Ground-state energy of soft matter in the plane with the flat-topped repulsion exp(−(r/1.05)⁵)

Identical classical particles lie in the plane at mean density 1, with the pair energy v(r) = exp(−(r/1.05)⁵). They may coincide. Bound e₀, the infimum of the energy per particle e over all periodic configurations, with any cell and any number of particles in it.

Bounds are rounded outwards (lower ones down, upper ones up). Unless stated otherwise, gaps come from the printed bounds, and shares of the gap are rounded so that they add up.

Poisson summation gives, for any smooth and rapidly falling radial h,
e = [ĥ(0) − h(0)]/2 + ½ Σ n (v − h)(r) + ½ Σ m ĥ(k),
where n is the mean number of partners at distance r, m ≥ 0 is the Bragg intensity at |k| > 0 (1 for each reciprocal vector of a lattice), and transforms use exp(−2πik·x). The first term is Cohn and Kumar's bound if h ≤ v and ĥ ≥ 0. Numerically v̂(0) = 3.073, and v̂ dips to −0.23 at k = 0.79, so h = v isn't allowed. The triangular crystal has its first Bragg shell at 1.075, and putting that at the dip would take (1.075/0.79)² = 1.9 particles per site.

The best trial crystal from a wider scan, and four of its rivals, with each pair on a site costing v(0) = 1. Both v and e use the unrounded r, and e covers all shells, with the tail bounded.
crystal | per site | first three r (n) on other sites | v(r) | e, at most
triangular | 2 | 1.52 (12), 2.632 (12), 3.039 (12) | 0.00175, <10⁻¹², <10⁻¹² | 0.5105
square | 2 | 1.414 (8), 2 (8), 2.828 (8) | 0.0119, 1.3×10⁻¹¹, <10⁻¹² | 0.548
kagome | 2 | 1.316 (8), 2.28 (8), 2.632 (12) | 0.0453, <10⁻¹², <10⁻¹² | 0.682
square | 1 | 1 (4), 1.414 (4), 2 (4) | 0.457, 0.0119, 1.3×10⁻¹¹ | 0.938
triangular | 1 | 1.075 (6), 1.861 (6), 2.149 (6) | 0.325, 2.5×10⁻⁸, <10⁻¹² | 0.977
Thick alternating slabs of two crystals do better: triangular with 2 per site (volume 0.89 per particle, e ≤ 0.5522) and triangular with 1 per site (volume 1.51 per particle, e ≤ 0.1292). The lever rule gives them 51/62 and 11/62 of the particles, so e₀ ≤ 0.4772.

A certificate of degree 3. With x = 0.6πr² and y = πk²/0.6, the transform takes x, x², x³ times e⁻ˣ to 1 − y, 2 − 4y + y², 6 − 18y + 9y² − y³ times 0.6^(−1) e⁻ʸ. So
h = (0.999 + 0.138x + 0.169x² − 0.0642x³) e⁻ˣ has
ĥ = 0.6^(−1) (1.0898 + 0.3416y − 0.4088y² + 0.0642y³) e⁻ʸ.
Interval arithmetic proves h ≤ v and ĥ ≥ 0. It's nearly tight at r = 0 (v = 1.000, h = 0.9990), r = 1.39 (v = 0.01715, h = 0.01682) and k = 0.85 (ĥ = 0.00028). With ĥ(0) = 1.8163 it gives e₀ ≥ 0.408.

Higher degrees, verified in the same way, with the best of five widths. Gaps are relative to the upper bound. The shells (uncertified) are the first with a weight over 0.001 in the relaxed optimum, the cheapest n, m ≥ 0 that obey Poisson's formula to that degree. No configuration need have them.
degree | x/πr² | r (n) | k (m) | lower bound | gap | seconds (for that width)
3 | 0.6 | 0 (0.64), 1.388 (10.3) | 0.846 (6.26) | 0.4116 | 14% | 0.05
7 | 0.6 | 0 (0.66), 1.385 (9.99), 2.472 (15.4) | 0.835 (6.03), 1.491 (9.31) | 0.4214 | 12% | 0.06
15 | 0.6 | 0 (0.66), 1.384 (9.96), 2.4 (10.1) | 0.834 (6), 1.445 (6.07) | 0.4225 | 11% | 0.1
27 | 1.2 | 0 (0.66), 1.384 (9.96), 2.398 (9.96) | 0.834 (6), 1.445 (6) | 0.4225 | 11% | 0.2
Degree 41 gave no better verified bound. So 0.4225 ≤ e₀ ≤ 0.4772.

The gap, from unrounded values, shell by shell in the best trial state (within a slab, m is multiplied by its density):
crystal, per site | shell | n or m | share of gap
triangular, 2 | r = 0 | 1 | under 0.1%
triangular, 2 | r = 1.434 | 12 | 16.0%
triangular, 2 | k = 0.805 | 6.74 | 6.6%
triangular, 2 | k = 1.395 | 6.74 | 0.5%
triangular, 1 | r = 1.32 | 6 | 4.6%
triangular, 1 | r = 2.287 | 6 | 0.1%
triangular, 1 | k = 0.874 | 3.97 | 1.1%
triangular, 1 | k = 1.515 | 3.97 | under 0.1%
The density difference between the slabs, which is intensity near k = 0, supplies 70.6%. Farther shells supply 0.5%.

The last h also proves e₀ ≥ 0.9225ρ − 0.5 at every density ρ. If no two particles are closer than r₀, h ≤ v is only needed beyond it, and degree 41 gives e ≥ 0.4279 for r₀ = 0.1, e ≥ 0.4474 for r₀ = 0.2 and e ≥ 0.4851 for r₀ = 0.3. So no configuration that keeps all particles 0.3 apart can reach e₀.

The relaxed optimum ignores that particles are indivisible. Its shells, unrounded, give the count X in a random disc of area 1.6 the variance 0.195, but an integer with that mean has at least 0.24. Averaging (X − 1)(X − 2) ≥ 0 gives Yamada's condition Σ n γ(r) ≥ 1.2, where γ is the overlap of two such windows, which ends at r = 1.427. So h + λγ ≤ v adds 0.6λ to the bound. With λ ≈ 0.29 and a new h of degree 27, 0.4284 ≤ e₀ ≤ 0.4772, which closes 11% of the gap. The first shells move to r (n) = 0 (0.72), 1.39 (6.76), 1.446 (3.57), 2.448 (10.7).